Anharmonic zero-point energy of phosphine

In dimensionless normal coordinates q ∈ ℝ⁶, without rotational and Coriolis terms, model phosphine (SMILES P) by H = Σωᵢ(pᵢ² + qᵢ²)/2 + V₃ + V₄ + 0.5Σqᵢ⁶, with pᵢ = −i∂ᵢ. In cm⁻¹, ω₁ = 2394 (P–H stretch), ω₂ = 2394 (P–H stretch), ω₃ = 2388 (P–H stretch), ω₄ = 1141 (bend), ω₅ = 1141 (bend) and ω₆ = 1021 (bend), and

V₃ = −96q₁³ − 407(q₁²q₃ + q₂²q₃) + 37(q₁²q₆ + q₂²q₆) + 288q₁q₂² − 138q₃³ + 39(q₃q₄² + q₃q₅²) + 89q₃q₆²,
V₄ = 16(q₁⁴ + q₂⁴) + 29q₁³q₃ + 32q₁²q₂² + 61(q₁²q₃² + q₂²q₃²) − 17(q₁²q₄² + q₂²q₅²) − 34(q₁²q₅² + q₂²q₄²) − 28(q₁²q₆² + q₂²q₆² + q₃²q₆²) − 87q₁q₂²q₃ + 10q₃⁴ − 21(q₃²q₄² + q₃²q₅²) − 0.28(q₄⁴ + q₅⁴) − 1.2(q₄²q₆² + q₅²q₆²) − 0.26q₆⁴.

These are the leading terms, rounded, of a fit to B3LYP/def2-TZVPP gradients (dropping the other terms can break the symmetry), and the sextic wall is added by hand. Bound the lowest eigenvalue E. All claims are about this model, not about experiment.

Bounds, including any figure marked "at least", are rounded outwards (lower ones down, upper ones up), and the threshold for t is rounded up. Widths and percentages come from the printed numbers.

The wall is needed. Without it, the potential along q = t(0, 0, 0, 1, 0, 0) is 570.5t² − 0.28t⁴, negative beyond t = 45.2, so a wave packet moved out there has arbitrarily low energy.

The harmonic ground state has energy 5239.5, plus ¾(32 + 10 − 0.56 − 0.26) + ¼(32 + 122 − 34 − 68 − 84 − 42 − 2.4) = 11.785 from V₄ and 5.625 from the wall. So E ≤ 5256.91. At second order, V₃'s mean slopes lower this by 530.5²/4776 + 37²/2042 = 59.60, and its three-quantum states by 18.11 (5.77 from q₁²q₃). The result, 5179.20, is no bound.

For polynomials Wᵢ(q), ‖(∂ᵢ + Wᵢ)ψ‖² ≥ 0 says that pᵢ² ≥ ∂ᵢWᵢ − Wᵢ². So E ≥ L if the potential plus Σωᵢ(∂ᵢWᵢ − Wᵢ²)/2 − L is a sum of squares. A semidefinite program finds W and Gram matrices of sizes 32, 13, 13, 4, 13, 4, 4 and 1, which are then made exact and checked. The slack is the distance from L to the best upper bound, 5181.92, relative to the 75.0 by which the harmonic state lies above that.

terms in Wᵢ | coefficients | L | slack | time
linear | 15 | 3059.3 | 2830% | 500 ms
linear, and qᵢ², qᵢ³ | 24 | 4598.0 | 779% | 400 ms
any quadratic (without qᵢ³) | 51 | 4266.1 | 1220% | 400 ms
cubic in qᵢ and one other mode | 96 | 5160.7 | 28% | 500 ms
any cubic | 135 | 5165.4 | 22% | 700 ms

Ritz's method gives E ≤ 5198.56 with up to 2 quanta (28 states), 5182.09 with up to 4 quanta (210 states), 5181.93 with up to 6 quanta (924 states) and 5181.92 with up to 10 quanta (8008 states).

The last certificate's largest terms are

W₁ ≈ 0.995q₁ − 0.114q₁q₃ − 0.039q₁² + 0.028q₂²
W₂ ≈ 0.997q₂ − 0.116q₂q₃ + 0.089q₁q₂ + 0.008q₂q₆
W₃ ≈ 0.994q₃ − 0.156 − 0.056q₃² − 0.052q₁²
W₄ ≈ 0.989q₄ + 0.018q₃q₄ − 0.015q₂²q₄ − 0.008q₁²q₄
W₅ ≈ 0.988q₅ − 0.018q₁²q₅ + 0.017q₃q₅ − 0.008q₃²q₅
W₆ ≈ 0.981q₆ + 0.046q₃q₆ + 0.02q₁² + 0.019q₂²

To first order, −407q₁²q₃ calls for 2·(−407)/7176 = −0.11 as the coefficient of q₁q₃ in W₁; the optimum has −0.11. The dual program is a relaxation: it minimizes the energy over moments of q that obey just these inequalities. The next table gives the fall in L when one Wᵢ alone is kept linear, and uncertified moments for linear W / cubic W / the best Ritz state.

mode | loss | ⟨q⟩ | ⟨q²⟩ | ⟨q⁴⟩
1 (2394) | 100 | 0.016 / −0.0001 / −0.0001 | 0.834 / 0.520 / 0.514 | 17.95 / 0.68 / 0.79
2 (2394) | 74 | 0 | 0.858 / 0.519 / 0.514 | 23.16 / 0.67 / 0.80
3 (2388) | 130 | 0.104 / 0.226 / 0.220 | 0.817 / 0.572 / 0.563 | 19.93 / 0.84 / 0.97
4 (1141) | 0.49 | 0 | 0.988 / 0.513 / 0.512 | 25.89 / 0.80 / 0.78
5 (1141) | 0.50 | 0 | 0.997 / 0.513 / 0.512 | 25.55 / 0.80 / 0.78
6 (1021) | 1.0 | −0.103 / −0.040 / −0.039 | 1.083 / 0.515 / 0.513 | 30.31 / 0.81 / 0.79

Of the first row's slack, the second row (one-mode terms) removes 72%, and the fourth (those and pairs of modes) 99.00%. For this model of phosphine, 5165.4 ≤ E ≤ 5181.92, a width of 0.32% of E. The harmonic value 5239.5 is too high by at least 57, and the second-order one is not excluded. With the wall raised from 0.5, the same methods give [5178, 5195] (width 17) at 1.5 and [5207, 5236] (width 29) at 5.

Gaps and ratios use the printed bounds unless stated. Intermediate decimals and uncertified values are each rounded from full precision. The final lower bound is the row 'any cubic', and needs its whole certificate, not just the terms printed.